Ground-space overlaps and the gap of a qubit chain with a matrix-product ground state

On an infinite chain with the states |0⟩, |1⟩, Ω has amplitudes ⋯A(s₁)A(s₂)⋯, where
A(0) = [[0,1,0], [0,0,2], [−2,0,0]]
A(1) = [[0,0,3], [3,0,0], [0,−1,0]]
In H = Σhᵢ, each h projects 4 adjacent sites on the kernel of their density matrix in Ω. Bound the bulk gap Δ.

All bounds are rounded outwards (lower ones down, upper ones up). Percentages come from the printed bounds.

The entries of A(s₁)A(s₂)A(s₃)A(s₄) give the 4-site states that occur in Ω:
(1,1): −6|0011⟩ + 9|0101⟩ − 18|0110⟩ − 18|1001⟩ + 36|1010⟩ + 12|1100⟩
(1,2): −4|0000⟩ − 9|0111⟩ + 18|1011⟩ + 6|1101⟩ − 9|1110⟩
(1,3): −12|0001⟩ − 4|0010⟩ + 6|0100⟩ − 12|1000⟩ − 27|1111⟩
(2,1): −12|0001⟩ + 24|0010⟩ + 8|0100⟩ − 12|1000⟩ − 27|1111⟩
(2,2): 12|0011⟩ + 4|0101⟩ − 6|0110⟩ − 6|1001⟩ + 9|1010⟩ − 18|1100⟩
(2,3): −8|0000⟩ − 18|0111⟩ + 27|1011⟩ − 54|1101⟩ − 18|1110⟩
(3,1): 8|0000⟩ + 18|0111⟩ + 6|1011⟩ − 9|1101⟩ + 18|1110⟩
(3,2): 4|0001⟩ − 6|0010⟩ + 12|0100⟩ + 4|1000⟩ + 9|1111⟩
(3,3): −18|0011⟩ + 36|0101⟩ + 12|0110⟩ + 12|1001⟩ + 4|1010⟩ − 6|1100⟩
They span 9 of 16 dimensions. Products of length 4 span all 3×3 matrices and 6 sites have exactly 9 zero-energy states. So on any longer stretch those differ only by their end indices, and Ω is the infinite chain's only one.

Lower bounds. Let εₘ be the least nonzero level of m consecutive terms with open ends. Terms more than 3 apart commute, so their products are ≥ 0, and ‖h‖ ≤ 1. Squaring the block and adding its translates, as Knabe did, then gives Δ ≥ (mεₘ − 3²)/(m − 3), which no length below makes positive. A semidefinite program also looks for a γ for which H² − γH splits into positive m-term pieces and positive distant products, so Δ ≥ γ.
m | largest matrix | εₘ ≥ | unknowns in the program | γ | seconds
4 | 43 | 0.1487 | 532 | fails (≈ −0.42) | 0.1
5 | 86 | 0.1402 | 2420 | fails (≈ −0.075) | 3
6 | 171 | 0.1483 | – | not run | 0.04
7 | 342 | 0.1485 | – | not run | 0.2
8 | 683 | 0.1530 | – | not run | 1

The transfer map E(X) = ΣA(s)XA(s)ᵀ is [[0,1,9], [9,0,4], [4,1,0]] on X₁₁,X₂₂,X₃₃ and [[0,2,9], [−3,0,−4], [−2,−3,0]] on X₁₂,X₂₃,X₃₁ (likewise transposed). From (x³ − 49x − 97)(x³ + 12x − 97)² = 0 its top eigenvalue is λ = 7.835, with left eigenvector L = diag(1, 0.2934, 1.299) and right R = diag(1, 1.508, 0.7030). The next in modulus is −5.64, so the correlation length is 3.04.

Inner products of n-site ground states are entries of Eⁿ, here block by block:
E²: [[45,9,4], [16,13,81], [9,4,40]]; [[−24,−27,−8], [8,6,−27], [9,−4,−6]]
E³: [[97,49,441], [441,97,196], [196,49,97]]; [[97,−24,−108], [36,97,48], [24,36,97]]
They fix δ = ‖G_XY G_YZ − G_XYZ‖, where G projects on the zero-energy states of adjacent stretches X, Y, Z. Following Fannes, Nachtergaele and Werner, cover the chain by blocks XY of m terms, s = |X| = |Z| sites apart. Each is at least εₘ(1 − G), and those projectors add up to an operator with gap at least 1 − 2δ. Averaging over the s placements gives Δ ≥ (s/m)εₘ(1 − 2δ):
4+3+4 sites: δ ≤ 0.529, no bound
4+4+4 sites: δ ≤ 0.436, Δ ≥ (4/5)·0.1402·0.128 ≥ 0.0143
5+4+5 sites: δ ≤ 0.372, Δ ≥ (5/6)·0.1483·0.256 ≥ 0.0316
5+5+5 sites: δ ≤ 0.259, Δ ≥ (5/7)·0.1485·0.482 ≥ 0.0511
6+5+6 sites: δ ≤ 0.251, Δ ≥ (6/8)·0.1530·0.498 ≥ 0.0571
Nachtergaele's martingale method instead sorts an excitation by the leftmost site Z at which it leaves the ground space. If YZ has n sites and m terms, X is infinite and δ√n < 1, then Δ ≥ εₘ(1 − δ√n)²/m:
∞+6+1 sites: δ ≤ 0.22, δ√7 ≤ 0.583, Δ ≥ 0.1487·0.417²/4 ≥ 0.00646
∞+7+1 sites: δ ≤ 0.149, δ√8 ≤ 0.422, Δ ≥ 0.1402·0.578²/5 ≥ 0.00936
∞+8+1 sites: δ ≤ 0.105, δ√9 ≤ 0.315, Δ ≥ 0.1483·0.685²/6 ≥ 0.0115
∞+9+1 sites: δ ≤ 0.0756, δ√10 ≤ 0.24, Δ ≥ 0.1485·0.76²/7 ≥ 0.0122
∞+10+1 sites: δ ≤ 0.0537, δ√11 ≤ 0.179, Δ ≥ 0.1530·0.821²/8 ≥ 0.0128

One site has density matrix [[0.408,0], [0,0.592]]. A single mode Σₓe^(ikx)(Oₓ − ⟨O⟩)Ω is orthogonal to Ω, so Δ is at most its energy f/S, where f and S are the Fourier sums over all x of ⟨O₀†HOₓ⟩ and of the connected Cₓ = ⟨O₀†Oₓ⟩. Cₓ and S come from unrounded values. Leaving out each O that repeats a bound:
O | ⟨O⟩ | C₀, C₁, C₂ | f | k | S | Δ ≤
|0⟩⟨0| | 0.408 | 0.242, −0.0603, 0.0469 | 0.4586 − 0.06906 cos k + 0.05586 cos 2k − 0.08004 cos 3k | π | 0.7062 | 0.940
|0⟩⟨1| | 0 | 0.592, −0.0671, −0.0613 | 1.043 − 0.1162 cos k − 0.04979 cos 2k + 0.01510 cos 3k | 2π/3 | 0.8637 | 1.33
|1⟩⟨0| | 0 | 0.408, −0.0671, −0.0613 | 0.5217 − 0.1102 cos k − 0.008024 cos 2k − 0.01804 cos 3k | 2π/3 | 0.6795 | 0.829
Optimizing a plane wave of one tensor that replaces the A's on 1, 2, 3, 4, 5, 6 sites (9, 18, 36, 72, 144, 288 parameters, 0.6 s) gives Δ ≤ 0.177, 0.171, 0.165, 0.148, 0.148, 0.146 at k = π.

So 0.0571 ≤ Δ ≤ 0.146, a width of 61% of the upper bound. Overlapping blocks reach 39% of the upper bound, and the martingale method 8.8%.